Onsager's bound for 39 ions in a round harmonic trap

39 classical point ions move in three dimensions: 3 of kind A (charge q = 3, stiffness s = 1), 2 of kind B (charge q = 1, stiffness s = 2), 4 of kind C (charge q = 1, stiffness s = 3) and 30 of kind D (charge q = 1, stiffness s = 8). A pair at distance r has the energy qq′/r, and the trap gives each particle qsρ²/2, where ρ is its distance from the centre. Enclose the lowest energy E₀.

Bounds are rounded outwards (lower ones down, upper ones up). Percentage gaps come from the printed bounds.

Onsager's idea is to smear each charge over a ball of radius a. By Newton's theorem that can only lower the repulsions, and it adds the self-energy 3q²/(5a). The result is a charged fluid, whose energy is convex in its density, so it can't lie below the fluid's equilibrium.

The fluid. A layer that encloses the charge y balances at ρ³ = y/s, and adds (3/2)(sy²)^(1/3) per unit charge, whose integral is 0.9(sy⁵)^(1/3). Stiffer kinds lie inside, with empty gaps between them.
kind | y | ρ | energy
D | 0 to 30 | 0 to 1.554 | 521.4
C | 30 to 34 | 2.154 to 2.246 | 87.2
B | 34 to 36 | 2.571 to 2.621 | 40.4
A | 36 to 45 | 3.302 to 3.557 | 159.1
The total is 808.1.

Smearing also raises a particle's trap energy by (3/10)qsa². The two costs are least at a³ = q/s, when the ball has the fluid's density, and then total 0.9q²/a. The table uses the unrounded a.
kind | a | cost each | cost in all
A | 1.4422 | 5.61623 | 16.8
B | 0.7937 | 1.13393 | 2.3
C | 0.6934 | 1.29802 | 5.2
D | 0.5 | 1.8 | 54.0
Subtracting 78.3 gives E₀ ≥ 729.8.

The best of 300 numerical descents gives 729.8 ≤ E₀ ≤ 742.8. Its particles lie at these ρ:
kind | fluid | crystal | 2a | median distance to the nearest particle of any kind
A | 3.30–3.56 | 3 at 3.28 | 2.88 | 2.14
B | 2.57–2.62 | 2 at 2.58 | 1.59 | 1.50
C | 2.15–2.25 | 4 at 2.20–2.21 | 1.39 | 1.25
D | 0.00–1.55 | 4 at 0.49–0.52, 26 at 1.11–1.28 | 1.00 | 0.82

Overlapping balls account for 1.1% of the gap (uncertified, from unrounded values): 1 CD pair within 1.19, the closest at 1.10 (under 0.1%) and 94 DD pairs within 1.00, the closest at 0.79 (1.1%). The rest is the smeared crystal's energy above the fluid's. Relative to the correlation energy, 65.30, by which the crystal undercuts the 808.1 of the fluid, the gap is 20%. Other shapes, each at its best size, do no better:
smearing | lower bound | gap
hollow spheres | 725.9 | 26%
Gaussian clouds | 727.1 | 24%
balls of one radius, 0.619 | 716.6 | 40%

By the virial theorem the trap holds a third of E₀, so in any ground state its energy is between 243.2 and 247.6.